Classical spins with Kitaev and compass terms on the checkerboard lattice, with J₁, K₁, J₂, K₂ and J₂′

The infinite checkerboard lattice consists of the integer points (x, y) with x + y odd, with metric R² = x² + y². Only symmetries that also keep the grid of points with x and y both even count. Each site has a classical unit vector S in three dimensions, and each pair of class 1 has the energy J₁ S·S′ + K₁ S_γS′_γ, each pair of class 2 has the energy J₂ S·S′ + K₂(n·S)(n·S′) and each pair of class 2′ has the energy J₂′ S·S′. For the separation (x, y) from S to S′, n is the shortest integer vector along (x, y, 0), and γ is the axis on which n vanishes.

class | R² | example | pairs per site
1 | 2 | (1,0) to (0,1) | 2
2 | 4 | (−1,0) to (1,0) | 1
2′ | 4 | (0,1) to (2,1) | 1

Bound the ground-state energy per site, E₀, for (J₁, K₁, J₂, K₂, J₂′) = (1, −1, 2, −1, −2), (−2, 1, 2, 2, 1), (5, −1, −1, 3, 1) and (−2, 2, 3, 1, −1).

Decimal bounds are rounded outwards (lower ones down, upper ones up). Gaps come from the printed bounds.

The Luttinger–Tisza method relaxes |S| = 1 on every site to ⟨|S|²⟩ = 1 on average. The energy is then a quadratic form in Fourier modes, so E₀ ≥ min λ(k), where λ is the lowest eigenvalue of Λ = ½ Σ M e^(ik·r), summed over the separations r from one sublattice to another, with M the matrix of a bond S·MS′. Here k·r = ux + vy, and the sublattices are those of (0,1) and (1,0). The nonzero upper entries are
Λ(1x,1x) = Λ(1z,1z) = J₂ cos 2v + J₂′ cos 2u
Λ(1x,2x) = Λ(1y,2y) = 2J₁ cos u cos v
Λ(1y,1y) = J₂ cos 2v + K₂ cos 2v + J₂′ cos 2u
Λ(1z,2z) = 2J₁ cos u cos v + 2K₁ cos u cos v
Λ(2x,2x) = J₂ cos 2u + K₂ cos 2u + J₂′ cos 2v
Λ(2y,2y) = Λ(2z,2z) = J₂ cos 2u + J₂′ cos 2v

Symmetric points of the zone, with some exact eigenvalues, are:
k₁ = (0°, 0°): J₂ + J₂′ − 2J₁ − 2K₁, 2J₁ + 2K₁ + J₂ + J₂′, and four more
k₂ = (90°, 0°): J₂′ − J₂ − K₂, J₂ − J₂′ (×2), J₂′ − J₂ (×2), J₂ + K₂ − J₂′
k₃ = (90°, 90°): −J₂ − K₂ − J₂′ (×2), −J₂ − J₂′ (×4)

For (1, −1, 2, −1, −2), the largest singular value of M is 1 in class 1, 2 in class 2 and 2 in class 2′, so term by term E₀ ≥ −2·1 − 2 − 2 = −6.
In floating point, λ = −2.5616, −4, 0 at the symmetric points. The least found is −4, at k₂. A grid of N steps along each reciprocal period misses at most B(2π/N)²/8, where B sums bounds on Λ's second derivatives in those phases. With B = 5, the grids N = 8, 64, 8192 (refined only where needed, in interval arithmetic) each have the least λ = −4, and so prove E₀ ≥ −4.39, −4.0061, −4.0001, in 0.1 s.
Collinear spins with periods (4,0), (0,4), pointing along [0,0,−1] at (1,0), (1,2), (0,3), (2,3); [0,0,1] at (0,1), (3,0), (2,1), (3,2), have energies per site, coupling by coupling, of (0, 0, −2, 0, −2) and E = −4. So −4.0001 ≤ E₀ ≤ −4. Relative to the size of the upper bound, the gaps were 50% (terms) and 0.0025% (Luttinger–Tisza, all from the grid and rounding).

For (−2, 1, 2, 2, 1), the largest singular value of M is 2 in class 1, 4 in class 2 and 1 in class 2′, so term by term E₀ ≥ −2·2 − 4 − 1 = −9.
Here λ = −0.1231, −3, −5 at the symmetric points. The least found is −5, at k₃. With B = 10, the grids N = 8, 64, 8192 each have the least λ = −5, and so prove E₀ ≥ −5.78, −5.013, −5.0001.
Coplanar spins with periods (2,2), (2,−2), pointing along [−1,0,0] at (1,0); [0,1,0] at (0,1); [1,0,0] at (3,0); [0,−1,0] at (2,1), have energies (0, 0, −2, −2, −1) and E = −5. So −5.0001 ≤ E₀ ≤ −5. The gaps were 80% (terms) and 0.0020% (Luttinger–Tisza, all from the grid and rounding).

For (5, −1, −1, 3, 1), the largest singular value of M is 5 in class 1, 2 in class 2 and 1 in class 2′, so term by term E₀ ≥ −2·5 − 2 − 1 = −13.
Here λ = −8.6119, −2, −3 at the symmetric points. The least found is −8.6119, at k₁. With B = 9, the grids N = 8, 64, 8192 each have the least λ = −8.61187, and so prove E₀ ≥ −9.31, −8.623, −8.6119.
Coplanar spins with periods (2,0), (0,2), pointing along [87,−101,0] at (1,0); [−101,87,0] at (0,1), have energies (−9.88970, 0, −1, 1.27783, 1) and E ≤ −8.6118. So −8.6119 ≤ E₀ ≤ −8.6118. The gaps were 51% (terms) and 0.0012% (Luttinger–Tisza, all from the grid and rounding).

For (−2, 2, 3, 1, −1), the largest singular value of M is 2 in class 1, 4 in class 2 and 1 in class 2′, so term by term E₀ ≥ −2·2 − 4 − 1 = −9.
Here λ = −1.5311, −5, −3 at the symmetric points. The least found is −5, at k₂. With B = 10, the grids N = 8, 64, 8192 each have the least λ = −5, and so prove E₀ ≥ −5.78, −5.013, −5.0001.
Coplanar spins with periods (4,0), (0,4), pointing along [1,0,0] at (1,0), (1,2); [0,1,0] at (0,1), (2,1); [−1,0,0] at (3,0), (3,2); [0,−1,0] at (0,3), (2,3), have energies (0, 0, −3, −1, −1) and E = −5. So −5.0001 ≤ E₀ ≤ −5. The gaps were 80% (terms) and 0.0020% (Luttinger–Tisza, all from the grid and rounding).